Building the Kantorovich potential of four electrons on 9 sites of a triangular lattice

A finite lattice model has four electrons, at most two per site. Along two unit vectors at 60°, the sites are A (1,0), B (3,0), C (0,1), D (1,1), E (0,2), F (1,2), G (2,2), H (0,3), J (0,4):

   A   B
  C D
   E F G
    H
     J

The Coulomb pair energy 36/r is rounded to w = 36, 21, 18, 14, 12, 10 at squared distances r² = 1, 3, 4, 7, 9, 13. A pair on one site has w = 110. The mean occupations are ρ = A 0.2, B 0.4, C 0.2, D 0.2, E 0.2, F 0.4, G 0.8, H 0.6, J 1. A plan is a mixture of configurations (lists of occupied sites) with these means, and V is the least mean repulsion of any plan. No quantum state with these occupations has less.

The pair energies are
    A   B   C   D   E   F   G   H   J
A 110  18  36  36  21  18  14  14  10
B     110  14  21  14  18  21  12  10
C         110  36  36  21  14  18  12
D             110  36  36  21  21  14
E                 110  36  18  36  18
F                     110  36  36  21
G                         110  21  18
H                             110  36
J                                 110

Given any potential u on the sites, call a configuration's repulsion minus its sum of u its net energy. If c is the lowest of the 414 net energies, averaging gives V ≥ c + Σ u_i ρ_i. Start from the Hartree potential Σ_j w_ij ρ_j, rounded: u = A 85, B 99, C 92, D 110, E 115, F 145, G 155, H 156, J 169. The lowest is BGHJ, with c = 118 − 99 − 155 − 156 − 169 = −461, so V ≥ −461 + 564.6 = 103.6.

If every lowest configuration has at most k electrons in a set S, but ρ(S) > k, raising u on S by δ gains δ(ρ(S) − k), until a fuller configuration ties. Each step scans many sets for an S with a large gain. It lists the configurations that are lowest, then one that ties with them soonest and its present net energy.
1. S = ABCDEF has ρ = 1.6 but gets 1 from BGHJ. BFGJ has 2 there, at 124 − 99 − 145 − 155 − 169 = −444, so δ = 17. Now u = (102, 116, 109, 127, 132, 162, 155, 156, 169), c = −478, V ≥ 113.8.
2. S = ACE has ρ = 0.6 but gets none from BFGJ, BGHJ. BEGJ has 1 there, at 99 − 116 − 132 − 155 − 169 = −473, so δ = 5. Now u = (107, 116, 114, 127, 137, 162, 155, 156, 169), c = −478, V ≥ 116.8.
3. S = ABCDEFH has ρ = 2.2 but gets 2 from BEGJ, BFGJ, BGHJ, CFGJ. BFHJ has 3 there, at 133 − 116 − 162 − 156 − 169 = −470, so δ = 8. Now u = (115, 124, 122, 135, 145, 170, 155, 164, 169), c = −494, V ≥ 118.4.
4. S = AD has ρ = 0.4 but gets none from BEGJ, BFGJ, BFHJ, BGHJ, CFGJ. AFGJ has 1 there, at 117 − 115 − 170 − 155 − 169 = −492, so δ = 2. Now u = (117, 124, 122, 137, 145, 170, 155, 164, 169), c = −494, V ≥ 119.2.
5. S = ACEH has ρ = 1.2 but gets at most 1 from AFGJ, BEGJ, BFGJ, BFHJ, BGHJ, CFGJ, DGHJ. AGHJ has 2 there, at 113 − 117 − 155 − 164 − 169 = −492, so δ = 2. Now u = (119, 124, 124, 137, 147, 170, 155, 166, 169), c = −496, V ≥ 119.6.

The lowest configurations can now be mixed into ρ, and such a plan attains the bound:
probability | configuration | repulsion | sum of u
0.2 | AGHJ | 14 + 14 + 10 + 21 + 18 + 36 = 113 | 609
0.2 | BEGJ | 14 + 21 + 10 + 18 + 18 + 18 = 99 | 595
0.2 | BFHJ | 18 + 12 + 10 + 36 + 21 + 36 = 133 | 629
0.2 | CFGJ | 21 + 14 + 12 + 36 + 21 + 18 = 122 | 618
0.2 | DGHJ | 21 + 21 + 14 + 21 + 18 + 36 = 131 | 627
Hence V = 0.2·113 + 0.2·99 + 0.2·133 + 0.2·122 + 0.2·131 = 119.6, which is 162.4 below the mean field, ½Σ_ij w_ij ρ_i ρ_j = 282. Relative to that 162.4, the gap was 9.9% initially, 3.6% after step 1, 0.74% after step 3 and 0.25% after step 4.

Since c doesn't depend on ρ, the same u is a tangent bound for every other density:
charge moved | tangent bound | exact | an optimal plan
0.2 from E to C | 119.6 − 0.2·23 = 115 | 116 | 0.2 AGHJ + 0.2 BCFJ + 0.2 BGHJ + 0.2 CFGJ + 0.2 DGHJ
0.4 from G to C | 119.6 − 0.4·31 = 107.2 | 114.4 | 0.2 AEGJ + 0.2 BCFJ + 0.2 BCHJ + 0.2 CFHJ + 0.2 DGHJ
0.4 from J to F | 119.6 + 0.4·1 = 120 | 130.6 | 0.2 AFGH + 0.2 BEFJ + 0.2 BFGH + 0.2 CFGJ + 0.2 DGHJ
0.6 from G to F | 119.6 + 0.6·15 = 128.6 | 134.2 | 0.2 AFHJ + 0.2 BEFJ + 0.2 BFHJ + 0.2 CFGJ + 0.2 DFHJ